The saturation field of the Hubbard model on the fluorite net

Spin-½ electrons move on an infinite three-dimensional lattice with sites A, B and C in each cell. Each cell's bonds, with the far end's cell offset in brackets, are A–B, A–C, A–C(1,0,0), B–A(1,0,0), A–C(0,1,0), B–A(0,1,0), A–C(0,0,1), B–A(0,0,1). Coordination numbers are 8 for A, and 4 for B and C.

  H = −Σ_bonds t T_ij + Σ_sites U d_i,

with T_ij = Σ_σ (c†_iσ c_jσ + h.c.), n_i = n_i↑ + n_i↓ and d_i = n_i↑ n_i↓. Here t = 1 and U = 1. There is n = 1 electron per site. A field adds −ω times the total Sᶻ. What is the least ω = ω_c at which the state with all spins up is a ground state?

Bounds are rounded outwards (lower ones down, upper ones up), and Lanczos's values of Δ up. Percentages come from the printed bounds.

A lower bound on ω_c. The polarized state cannot hop, and is an eigenstate of H with energy 0 per site. If one flipped spin changes H by Δ, a dilute gas of them wins for ω < −Δ. Apply 2 S⁻_A − S⁻_B − S⁻_C, summed over the cells R with phase exp(ik·R) at k = (0, 0, 0). Lanczos's recursion from this state has the diagonal elements 0, 1, 1, 1, 1 and squared couplings 24, 32, 30, 37.2. Two vectors give Δ = 0.5 − √(0.25 + 24) ≤ −4.4244, and further ones −6.7183, −7.8737 and −8.7081.
A larger basis has every configuration, up to translation, that H reaches in a few steps from a flip within one site. With 75 of them, the lowest Δ is about −6.718 at k = (0, 0, 0), −6.333 at (0, 0, π/2), −5.720 at (0, 0, π), −5.760 at (0, π/2, −π/2), −6.181 at (0, π/2, π/2), −4.936 at (0, π, π) and −6.077 at (2π/3, 2π/3, 2π/3). At k = (0, 0, 0) the proved bounds are:
steps | configurations | ω_c is at least
1 | 19 | 4.4244
2 | 75 | 6.7183
3 | 171 | 7.9471
4 | 377 | 8.7245
5 | 633 | 9.1713
The flip can also fall apart. A hole at k = (0, 0, 0) changes H by at most −5.6568, and a distant down electron at k = (0, 0, 0) by at most −4.6568, so ω_c ≥ 10.3136, which is better.

An upper bound. Spread the terms of one cell of H − ωSᶻ − μ Σ n_i over equivalent places in a cluster operator h. The whole is then a positive sum of symmetric copies of h, so if all spins up is lowest in each, it is an exact ground state. The table has the least ω for which this was proved, with each type of term's total shared equally and with the shares optimized. The equivalent sites are B ~ C. Sites are named by position, so B100 is site B of cell (1,0,0).
row | sites | bonds | equal weights | optimized | excess over 10.3136 | seconds
(a) | A000 B000 | 1 | 10.825 | 10.825 | 5.0% | <0.1
(b) | A000 B000 C001 | 2 | 10.704 | 10.704 | 3.8% | <0.1
(c) | A000 B000 A001 | 2 | 10.629 | 10.629 | 3.1% | <0.1
(d) | A000 B000 A001 C001 | 4 | 10.579 | 10.579 | 2.6% | <0.1
(e) | A000 B000 A001 A010 | 3 | 10.542 | 10.542 | 2.2% | <0.1
(f) | A000 B000 A001 C001 A010 | 5 | 11.065 | 10.514 | 1.9% | 0.5
(g) | A000 B000 A001 A010 A100 | 4 | 10.493 | 10.493 | 1.7% | 0.1
(h) | A000 B000 A001 C001 A010 C010 | 7 | 10.907 | 10.493 | 1.7% | 1
(i) | A000 B000 A001 C001 A010 A100 | 6 | 11.397 | 10.475 | 1.6% | 1
(j) | A000 B000 A001 C001 A010 C010 C011 | 9 | 10.693 | 10.476 | 1.6% | 2
(k) | A001 B001 A002 A010 A011 C011 A101 | 7 | 11.227 | 10.450 | 1.3% | 4

Row (a), with sites numbered from 1 as listed, has bonds 12. At ω = 10.83 and μ = 0.5, take
  h = −8 T_12 + d_1 + 2 d_2 − 0.5 n_1 − n_2 − 10.83 Sᶻ_1 − 21.66 Sᶻ_2.
All spins up has −17.745. With Sᶻ lower by ½, 1, 3/2, … the lowest levels exceed that by about 0.34, 0.007, 16.75, 32.49. So ω_c ≤ 10.83. The table's 10.825 has a separate certificate, not shown, with less rounded coefficients.

Row (b) has bonds 12 13. At ω = 10.71 and μ = 0.693, take
  h = −8(T_12 + T_13)/2 + d_1 + 2(d_2 + d_3)/2 − 0.693 n_1 − 1.386(n_2 + n_3)/2 − 10.71 Sᶻ_1 − 21.42(Sᶻ_2 + Sᶻ_3)/2.
All spins up has −18.144. The levels exceed that by about 0.005, 0.007, 5.42, 10.72, 21.43, 32.13. So ω_c ≤ 10.71. The table's 10.704 has a separate certificate.

Row (f) has bonds 12 14 23 25 34. At ω = 10.52 and μ = 0.5, take
  h = −4.876(T_12 + T_23)/2 − 1.385(T_14 + T_34)/2 − 1.739 T_25 + 0.84(d_1 + d_3)/2 + 0.16 d_5 + 1.76 d_2 + 0.24 d_4 − 0.42(n_1 + n_3)/2 − 0.08 n_5 − 0.88 n_2 − 0.12 n_4 − 8.239(Sᶻ_1 + Sᶻ_3)/2 − 2.281 Sᶻ_5 − 17.378 Sᶻ_2 − 3.662 Sᶻ_4.
All spins up has −17.28. The levels exceed that by about 0.05, 0.003, 1.14, 2.19, 4.33, 6.25, 8.67, 10.96, 21.86, 31.56. So ω_c ≤ 10.52. The table's 10.514 has a separate certificate.

Row (i) has bonds 12 14 23 25 26 34. At ω = 10.48 and μ = 0.5, take
  h = −4.117(T_12 + T_23)/2 − 0.417(T_14 + T_34)/2 − 3.466(T_25 + T_26)/2 + 0.584(d_1 + d_3)/2 + 0.416(d_5 + d_6)/2 + 1.975 d_2 + 0.025 d_4 − 0.292(n_1 + n_3)/2 − 0.208(n_5 + n_6)/2 − 0.988 n_2 − 0.012 n_4 − 5.946(Sᶻ_1 + Sᶻ_3)/2 − 4.534(Sᶻ_5 + Sᶻ_6)/2 − 19.857 Sᶻ_2 − 1.103 Sᶻ_4.
All spins up has −17.22. The levels exceed that by about 0.03, 0.002, 0.57, 1.12, 2.29, 3.37, 4.75, 6.06, 7.58, 8.93, 20.94, 31.44. So ω_c ≤ 10.48. The table's 10.475 has a separate certificate.

Row (k) is best, and equal weights reach only 10.493. Result: 10.3136 ≤ ω_c ≤ 10.45. So no larger complex can lie more than 0.1364 per flip below the best of the trial states. The upper bound comes from row (k), by a separate certificate that is not shown.